Building the Kantorovich potential of three electrons on 8 sites of a triangular lattice

A finite lattice model has three electrons, at most one per site. Along two unit vectors at 60°, the sites are A (0,0), B (1,0), C (2,0), D (0,1), E (1,1), F (0,2), G (1,2), H (2,2):

  A B C
   D E
    F G H

The Coulomb pair energy 120/r is rounded to w = 120, 69, 60, 45, 35 at squared distances r² = 1, 3, 4, 7, 12. The mean occupations are ρ = A 0.4, B 0.45, C 0.2, D 0.2, E 0.35, F 0.45, G 0.5, H 0.45. A plan is a mixture of configurations (lists of occupied sites) with these means, and V is the least mean repulsion of any plan. No quantum state with these occupations has less.

The pair energies are
    B   C   D   E   F   G   H
A 120  60 120  69  60  45  35
B     120 120 120  69  60  45
C          69 120  60  69  60
D             120 120  69  45
E                 120 120  69
F                     120  60
G                         120

Given any potential u on the sites, call a configuration's repulsion minus its sum of u its net energy. If c is the lowest of the 56 net energies, averaging gives V ≥ c + Σ u_i ρ_i. Start from the Fermi–Amaldi potential, 2/3 of Σ_{j≠i} w_ij ρ_j, rounded: u = A 120, B 146, C 148, D 178, E 183, F 147, G 148, H 111. The lowest is CDG, with c = 207 − 148 − 178 − 148 = −267, so V ≥ −267 + 433.05 = 166.05.

If every lowest configuration has at most k electrons in a set S, but ρ(S) > k, raising u on S by δ gains δ(ρ(S) − k), until a fuller configuration ties. Each step scans many sets for an S with a large gain. It lists the configurations that are lowest, then one that ties with them soonest and its present net energy.
1. S = ABEFG has ρ = 2.15 but gets 1 from CDG. ACG has 2 there, at 174 − 120 − 148 − 148 = −242, so δ = 25. Now u = (145, 171, 148, 178, 208, 172, 173, 111), c = −292, V ≥ 194.8.
2. S = B has ρ = 0.45 but gets none from ACG, AEG, CDG. BFH has 1 there, at 174 − 171 − 172 − 111 = −280, so δ = 12. Now u = (145, 183, 148, 178, 208, 172, 173, 111), c = −292, V ≥ 200.2.
3. S = ABD has ρ = 1.05 but gets 1 from ACG, AEG, BFH, CDG. BDG has 2 there, at 249 − 183 − 178 − 173 = −285, so δ = 7. Now u = (152, 190, 148, 185, 208, 172, 173, 111), c = −299, V ≥ 200.55.
4. S = ADF has ρ = 1.05 but gets 1 from ACG, AEG, BDG, BFH, CDG. ACF has 2 there, at 180 − 152 − 148 − 172 = −292, so δ = 7. Now u = (159, 190, 148, 192, 208, 179, 173, 111), c = −306, V ≥ 200.9.
5. S = ADH has ρ = 1.05 but gets 1 from ACF, ACG, AEG, BDG, BFH, CDG. AEH has 2 there, at 173 − 159 − 208 − 111 = −305, so δ = 1. Now u = (160, 190, 148, 193, 208, 179, 173, 112), c = −307, V ≥ 200.95.

The lowest configurations can now be mixed into ρ, and such a plan attains the bound:
probability | configuration | repulsion | sum of u
0.4 | BFH | 69 + 45 + 60 = 174 | 481
0.3 | AEG | 69 + 45 + 120 = 234 | 541
0.15 | CDG | 69 + 69 + 69 = 207 | 514
0.05 | ACF | 60 + 60 + 60 = 180 | 487
0.05 | AEH | 69 + 35 + 69 = 173 | 480
0.05 | BDG | 120 + 60 + 69 = 249 | 556
Hence V = 0.4·174 + 0.3·234 + 0.15·207 + 0.05·180 + 0.05·173 + 0.05·249 = 200.95, which is 123.82 below the mean field, Σ_{i<j} w_ij ρ_i ρ_j ≈ 324.77. Relative to that 123.82, the gap was 28% initially, 5.0% after step 1, 0.32% after step 3 and 0.040% after step 4.